Umbrella motion of thiophosgene

Let x measure the pyramidal distortion at C in thiophosgene (SMILES S=C(Cl)Cl), as mass-weighted distance from planarity along a relaxed path, in units of 1.3 √u Å. In cm⁻¹, on the whole line,

H = −9.97 d²/dx² + V, V = 5980x² − 300x⁴ + 30x⁶.

V was fitted to MP2/def2-TZVPP energies for |x| ≤ 1.4 (rms error 3 cm⁻¹); the rounded numbers define H. Bound the lowest even and odd levels, E₀ and E₁, and their difference δ. All claims are about this model, not about experiment.

Bounds, including derived ones and any figure marked "at most", are rounded outwards (lower ones down, upper ones up). Widths, ratios and the percentage come from the printed numbers.

V has a single minimum, at x = 0, with harmonic quantum 488.3. A tangent to V as a function of x² is an oscillator that lies under it:

V ≈ −0.15 + 5230.03x² + (0.006 + 30x²)(x² − 5.0001)².

Dropping the last term gives E₀ ≥ 228.1, from −0.15 + √(9.97·5230.03). That falls short of the best upper bound below by 6.4% of the zero-point energy, 243.8. The tangent at x² = 5.0001 gives E₁ ≥ 684.8, from −0.15 + 3√(9.97·5230.03).

Bazley and Fox keep part of what was dropped: R² ≥ RPR for any projector P. For that take

V = −156.06 + 5260.9x² + (6 + 30x²)(x² − 5.1)².

Its oscillator has states |n⟩ at −156.06 + 229.022(2n + 1), and R = x² − 5.1 has ⟨n|R|n⟩ = 0.02177(2n + 1) − 5.1 and ⟨n + 2|R|n⟩ = 0.02177√((n + 1)(n + 2)). The rest of V is 6R² + 30(xR)². With P on the first N states of a given parity (in the last square, on x times those), only finitely many levels move. For N = 1, R|0⟩ = −5.078|0⟩ + 0.03078|2⟩ and xR|1⟩ = −0.7428|0⟩ − 1.037|2⟩ + 0.01573|4⟩, so the even block is

[244.25, 22.17, −0.35; 22.17, 1021.31, −0.49; −0.35, −0.49, 1905.15],

with lowest eigenvalue at least 243.6; the first unmoved even level is 2821. The smaller of the two bounds E₀, and is already above the tangent bound. Upper ends in the table are Ritz values in the same N + 2 states.

N | E₀ | E₁ | δ | width/final δ | time
1 | [243.61, 243.81] | [730.03, 730.67] | [486.22, 487.06] | 0.0017 | 7 ms
2 | [243.80033, 243.80070] | [730.6590, 730.6609] | [486.8583, 486.8606] | 4.7×10⁻⁶ | 7 ms
3 | [243.8006934, 243.8006946] | [730.6608704, 730.6608779] | [486.86017, 486.86019] | 4.1×10⁻⁸ | 8 ms
4 | [243.800694512, 243.800694517] | [730.660877834, 730.660877870] | [486.86018, 486.86019] | 2.1×10⁻⁸ | 10 ms

The two brackets separate at N = 1. At N = 2 the lower bound on E₀ is off by at most 0.00037 and the upper one by at most 5.5×10⁻⁶. The last row also gives E₂ in [1216.0479, 1216.0480] and E₃ in [1699.9810, 1699.9812]. So the fundamental of thiophosgene is 0.9971 times the harmonic one, and the next spacing, in [485.38702, 485.38713], is provably smaller than δ.

With the same V and other masses, and R chosen afresh for each:

change | kinetic coefficient | N | E₀ | δ | lower end/486.86018
half the mass | 19.94 | 4 | [344.570, 344.571] | [687.66, 687.67] | 1.41
a quarter of the mass | 39.88 | 4 | [486.866, 486.867] | [970.80, 970.81] | 1.99

Gaps and ratios use the printed bounds unless stated. Intermediate decimals and uncertified values are each rounded from full precision. The final bounds are the row N = 4, and the worked block is the row N = 1.